Five particles on a line with contact forces, of masses 1, 1, 1, 1 and ∞

In the 1D continuum (ħ = 1), five particles with masses 1, 1, 1, 1 and ∞ have
H = p₁²/2 + p₂²/2 + p₃²/2 + p₄²/2 + δ(x₁₂) − 4δ(x₁₃) − 4δ(x₁₄) − 2δ(x₁₅) − 4δ(x₂₃) − 4δ(x₂₄) − 2δ(x₂₅) − 3δ(x₃₅) − 3δ(x₄₅).
E is the bottom of the spectrum, with particle 5 fixed, with no exchange symmetry imposed. Here xᵢⱼ = xᵢ − xⱼ.

Final and intermediate bounds are rounded outwards (lower ones down, upper ones up). Percentage gaps come from the printed bounds.

1. Pairs. If the momentum k is conjugate to a separation x, the lowest level of ak² − gδ(x) is −g²/(4a). A sum of such terms is at least the sum of their minima, and repulsions can be dropped. If each particle splits its kinetic energy equally among its attractive pairs, they get a = 1/3, 1/3, 1/6, 1/3, 1/3, 1/6, 1/6, 1/6, and E ≥ −(4·16/(1/3) + 2·4/(1/6) + 2·9/(1/6))/4 = −87.

2. Local energy. The kinks of ψ = exp(−(1/2)(−|x₁₂| + 4|x₁₃| + 4|x₁₄| + 4|x₁₅| + 4|x₂₃| + 4|x₂₄| + 4|x₂₅| + 6|x₃₅| + 6|x₄₅|)) cancel every δ. With the particles in a given order, ψ decays along each gap at a rate that sums the coefficients across it. Let Q = Σ (change of rate at a particle)²/(its mass). With rates in units of 1/2, Hψ/ψ = −(1/8)Q. Up to symmetry, with relative multiplicities marked ×, the orders are
12345 (×2): rates 11, 24, 22, 20; Q = 11² + 13² + 2² + 2² = 298
12354 (×2): rates 11, 24, 22, 14; Q = 11² + 13² + 2² + 14² = 490
12534 (×2): rates 11, 24, 28, 14; Q = 11² + 13² + 14² + 14² = 682
13245 (×2): rates 11, 17, 22, 20; Q = 11² + 6² + 5² + 2² = 186
13254 (×2): rates 11, 17, 22, 14; Q = 11² + 6² + 5² + 14² = 378
13425 (×2): rates 11, 17, 23, 20; Q = 11² + 6² + 6² + 3² = 202
13452 (×2): rates 11, 17, 23, 11; Q = 11² + 6² + 6² + 11² = 314
13524 (×2): rates 11, 17, 17, 14; Q = 11² + 6² + 3² + 14² = 362
13542: rates 11, 17, 17, 11; Q = 11² + 6² + 6² + 11² = 314
15234 (×2): rates 11, 23, 28, 14; Q = 11² + 5² + 14² + 14² = 538
15324 (×2): rates 11, 23, 17, 14; Q = 11² + 6² + 3² + 14² = 362
31245 (×2): rates 14, 17, 22, 20; Q = 14² + 3² + 5² + 2² = 234
31254 (×2): rates 14, 17, 22, 14; Q = 14² + 3² + 5² + 14² = 426
31425 (×2): rates 14, 17, 23, 20; Q = 14² + 3² + 6² + 3² = 250
31524: rates 14, 17, 17, 14; Q = 14² + 3² + 3² + 14² = 410
34125 (×2): rates 14, 28, 23, 20; Q = 14² + 14² + 5² + 3² = 426
By Barta's inequality the worst order, 12534, gives E ≥ −(1/8)·682 = −85.25.

3. The same ψ as a trial state. An order's weight is its relative multiplicity (1 unless marked) over the product of its rates:
Σ weights = 2/116160 + 2/81312 + 2/103488 + 2/82280 + 2/57596 + 2/86020 + 2/47311 + 2/44506 + 1/34969 + 2/99176 + 2/60214 + 2/104720 + 2/73304 + 2/109480 + 1/56644 + 2/180320 ≤ 0.00040601,
Σ weights·Q = 596/116160 + 980/81312 + 1364/103488 + 372/82280 + 756/57596 + 404/86020 + 628/47311 + 724/44506 + 314/34969 + 1076/99176 + 724/60214 + 468/104720 + 852/73304 + 500/109480 + 410/56644 + 852/180320 ≥ 0.14672,
so E ≤ −(1/8)·0.14672/0.00040601 ≤ −45.17.

Result: −85.25 ≤ E ≤ −45.17. Relative to the trial state's total binding, 45.17, the gaps are 92.6% (equal shares) and 88.7% (local energy). Orders equivalent to 12534 hold 4.8% of ψ², and those equivalent to 13524, with the largest weight, hold 11.1%.

The same argument bounds each pair of fragments. Their largest Q (0 for one without attraction) add up to one of these values, each shown for one split:
2345 and 1: 12² + 10² + 10² = 344
1245 and 3: 7² + 9² + 14² = 326
1234 and 5: 7² + 9² + 8² + 8² = 258
345 and 12: 6² + 6² = 72
245 and 13: 8² + 10² + 4² + 4² = 196
234 and 15: 8² + 4² + 4² + 4² = 112
125 and 34: 3² + 5² = 34
124 and 35: 3² + 5² + 8² + 6² = 134
So the break-up threshold is at least −(1/8)·344 = −43, and the cluster is bound by at least 2.17.

Second case. Five particles with masses 1, 1, 1, 1 and ∞ have
H = p₁²/2 + p₂²/2 + p₃²/2 + p₄²/2 − 4δ(x₁₂) − 4δ(x₁₃) − 4δ(x₁₄) − 2δ(x₁₅) − 4δ(x₂₃) − 4δ(x₂₄) − 2δ(x₂₅) + δ(x₃₄) − δ(x₃₅) − δ(x₄₅).

1. Pairs. If each particle splits its kinetic energy equally among its attractive pairs, they get a = 1/4, 7/24, 7/24, 1/8, 7/24, 7/24, 1/8, 1/6, 1/6, and E ≥ −(16/(1/4) + 4·16/(7/24) + 2·4/(1/8) + 2/(1/6))/4 = −629/7 ≥ −89.86.

2. Local energy. The kinks of ψ = exp(−(1/2)(4|x₁₂| + 4|x₁₃| + 4|x₁₄| + 4|x₁₅| + 4|x₂₃| + 4|x₂₄| + 4|x₂₅| − |x₃₄| + 2|x₃₅| + 2|x₄₅|)) cancel every δ. With rates in units of 1/2, Hψ/ψ = −(1/8)Q. Up to symmetry, with relative multiplicities marked ×, the orders are
12345 (×2): rates 16, 24, 17, 12; Q = 16² + 8² + 7² + 5² = 394
12354 (×2): rates 16, 24, 17, 9; Q = 16² + 8² + 7² + 9² = 450
12534 (×2): rates 16, 24, 20, 9; Q = 16² + 8² + 11² + 9² = 522
13245 (×2): rates 16, 17, 17, 12; Q = 16² + 1² + 5² = 282
13254 (×2): rates 16, 17, 17, 9; Q = 16² + 1² + 9² = 338
13425 (×2): rates 16, 17, 20, 12; Q = 16² + 1² + 3² + 8² = 330
13452 (×2): rates 16, 17, 20, 16; Q = 16² + 1² + 3² + 16² = 522
13524 (×2): rates 16, 17, 17, 9; Q = 16² + 1² + 8² + 9² = 402
13542: rates 16, 17, 17, 16; Q = 16² + 1² + 1² + 16² = 514
15234 (×2): rates 16, 20, 20, 9; Q = 16² + 11² + 9² = 458
15324 (×2): rates 16, 20, 17, 9; Q = 16² + 3² + 8² + 9² = 410
31245 (×2): rates 9, 17, 17, 12; Q = 9² + 8² + 5² = 170
31254 (×2): rates 9, 17, 17, 9; Q = 9² + 8² + 9² = 226
31425 (×2): rates 9, 17, 20, 12; Q = 9² + 8² + 3² + 8² = 218
31524: rates 9, 17, 17, 9; Q = 9² + 8² + 8² + 9² = 290
34125 (×2): rates 9, 20, 20, 12; Q = 9² + 11² + 8² = 266
By Barta's inequality a worst order, 12534, gives E ≥ −(1/8)·522 = −65.25.

3. The same ψ as a trial state.
Σ weights = 2/78336 + 2/58752 + 2/69120 + 2/55488 + 2/41616 + 2/65280 + 2/87040 + 2/41616 + 1/73984 + 2/57600 + 2/48960 + 2/31212 + 2/23409 + 2/36720 + 1/23409 + 2/43200 ≤ 0.00065637,
Σ weights·Q = 788/78336 + 900/58752 + 1044/69120 + 564/55488 + 676/41616 + 660/65280 + 1044/87040 + 804/41616 + 514/73984 + 916/57600 + 820/48960 + 340/31212 + 452/23409 + 436/36720 + 290/23409 + 532/43200 ≥ 0.21469,
so E ≤ −(1/8)·0.21469/0.00065637 ≤ −40.88.

Result: −65.25 ≤ E ≤ −40.88. Relative to the trial state's total binding, 40.88, the gaps are 120% (equal shares) and 59.6% (local energy). Orders equivalent to 12534 hold 4.4% of ψ², and those equivalent to 31254, with the largest weight, hold 13.0%.

The same argument bounds each pair of fragments. Their largest Q (0 for one without attraction) add up to one of these values, each shown for one split:
2345 and 1: 12² + 7² + 5² = 218
1245 and 3: 12² + 2² + 12² = 292
1234 and 5: 12² + 4² + 9² + 7² = 290
345 and 12: 1² + 3² + 4² + 4² = 42
245 and 13: 8² + 6² + 4² + 4² = 132
234 and 15: 8² + 5² + 3² + 4² = 114
125 and 34: 8² + 8² = 128
So the break-up threshold is at least −(1/8)·292 = −36.5, and the cluster is bound by at least 4.38.